Certifying the spin gap of a 12-site piece of the triangular lattice in the extended Hubbard model

The sites, with one orbital each, lie on a triangular grid:

   1
 2   3   4   5   6
   7       8   9  10
            11  12

The 20 nearest-neighbour bonds are 1–2–3–4–5–6, 8–9–10, 11–12, 1–3, 2–7, 3–7, 4–8, 5–8, 5–9, 6–9, 6–10, 8–11, 9–11, 9–12 and 10–12. The Hamiltonian is H = −t Σ hᵢⱼ + U Σ nᵢ↑nᵢ↓ + V Σ (nᵢ − 1)(nⱼ − 1), where hᵢⱼ = Σσ (c†ᵢσ cⱼσ + h.c.) hops along a bond. Here t = 1, U = 6 and V = 2 on the bonds, so energies are in units of t.

For 10 electrons in this finite lattice model, E(S) is the lowest energy with total spin S. Which spin lies lowest, and by how much?

Bounds are rounded outwards (lower ones down, upper ones up). Gaps and ratios come from the rounded numbers.

The one-electron levels are −3.802, −2.698, −1.592, −1, 0, 0.054, 1 (twice), 1.352, 1.603, 2 and 2.082, so 10 free electrons close a shell below a gap of 0.054. Site by site, the frontier orbitals are (0.71, 0, 0, 0, 0, 0, −0.71, 0, 0, 0, 0, 0) at 0 and (0.14, 0.30, −0.31, −0.57, 0.17, 0.20, 0.14, 0.17, 0.19, −0.37, 0.20, −0.37) at 0.054. The table has the first four of the six possible spins.

S | multiplets | free electrons | E(S) ≤ (Lanczos vector)
0 | 169,884 | −18.18 | −12.3509
1 | 283,140 | −18.13 | −12.3760
2 | 141,570 | −16.13 | −11.2381
3 | 30,030 | −13.54 | −9.6608

The trial states suggest Δ = E(0) − E(1) ≈ 0.0251, but a positive lower bound on Δ needs a lower bound on E(0) above −12.3760. We minimize ⟨H⟩ over moments for which ⟨A†B⟩ is a positive semidefinite matrix, and verify the dual solution in interval arithmetic. The sector enters as ⟨A†Z⟩ = 0 for Z = Σnᵢ − 10 and the total Sᶻ − S and S⁺, which annihilate a multiplet's top state. Moments are averaged over the four permutations of the sites that preserve H. Rung 0 draws A and B from 1, cᵢσ, nᵢ, nᵢ↑nᵢ↓, cᵢ↑cᵢ↓ and the spins Sᵢ, and each later rung adds a family, all together with adjoints, spin-rotated images and i ↔ j.

rung | added | moments | seconds | E(0) ≥ | E(1) ≥ | Δ ≥ | Δ ≤
0 | – | 257 and 467 | 0.3 | −20.1120 | −20.0996 | −7.7360 | 7.7487
1 | nᵢ↓cᵢ↑ on the 12 sites | 358 and 669 | 0.4 | −17.4673 | −17.1256 | −5.0913 | 4.7747
2 | c†ᵢσ cⱼσ′ and cᵢσ cⱼσ′ on the 20 bonds | 1091 and 2617 | 12 | −14.1252 | −13.8508 | −1.7492 | 1.4999
3 | Sᶻᵢcⱼ↑ + S⁻ᵢcⱼ↓ on the 20 bonds | 1658 and 3778 | 23 | −13.7250 | −13.5584 | −1.3490 | 1.2075

No rung proves Δ > 0: the last leaves 1.3741 between the bounds on E(0), which is 55 times the expected gap. The differences of each rung's two lower bounds, −0.3417, −0.2744 and −0.1666 from rung 1 on, are only estimates, and rungs 1, 2 and 3 have the sign opposite to the trial states'.

Fixing Sᶻ = 0 alone could never prove this order, since the triplet has such a component too. At rung 1 the bound with no condition on the spin is −17.4673, against −17.4673 for S = 0.

Some uncertified moments at rung 3, beside the symmetry-averaged trial states', are:

moment | S = 0, optimum | S = 0, trial | S = 1, optimum | S = 1, trial
⟨Sᶻ₁⟩ | 0.000 | 0.000 | 0.275 | 0.302
⟨Sᶻ₂⟩ | 0.000 | 0.000 | 0.008 | −0.011
⟨Sᶻ₃⟩ | 0.000 | 0.000 | 0.023 | 0.002
⟨Sᶻ₄⟩ | 0.000 | 0.000 | 0.156 | 0.266
⟨Sᶻ₅⟩ | 0.000 | 0.000 | 0.006 | −0.029
⟨Sᶻ₆⟩ | 0.000 | 0.000 | 0.029 | 0.007
⟨Sᶻ₉⟩ | 0.000 | 0.000 | 0.036 | 0.030
⟨Sᶻ₁₀⟩ | 0.000 | 0.000 | 0.079 | 0.077
⟨h₁₂⟩ | 0.863 | 0.847 | 0.866 | 0.888
⟨h₁₃⟩ | 0.750 | 0.815 | 0.743 | 0.741
⟨h₂₃⟩ | 0.834 | 0.954 | 0.885 | 1.059
⟨h₃₄⟩ | 0.800 | 0.712 | 0.790 | 0.773
⟨h₄₅⟩ | 0.846 | 0.746 | 0.824 | 0.709
⟨h₅₆⟩ | 0.892 | 0.900 | 0.887 | 0.906
⟨h₅₈⟩ | 0.763 | 0.833 | 0.769 | 0.833
⟨h₅₉⟩ | 0.612 | 0.616 | 0.603 | 0.629
electrons per orbital at −1.000 | 1.762 | 1.766 | 1.740 | 1.765
electrons per orbital at 0.000 | 1.009 | 1.000 | 1.005 | 1.000
electrons per orbital at 0.054 | 0.971 | 0.950 | 0.975 | 0.964
electrons per orbital at 1.000 | 0.141 | 0.158 | 0.158 | 0.156

For other values of V the first rungs give these lower bounds on Δ.

V | E(1) ≤ | E(0) ≤ | difference | rung 1 | rung 2
0 | −10.887 | −10.938 | −0.051 | −1.829 | −1.497
0.75 | −11.310 | −11.322 | −0.012 | −2.939 | −1.590
1.5 | −11.880 | −11.868 | 0.012 | −4.174 | −1.704
3 | −13.881 | −13.825 | 0.056 | −7.372 | −1.981
6 | −33.744 | −33.753 | −0.009 | −11.167 | −4.965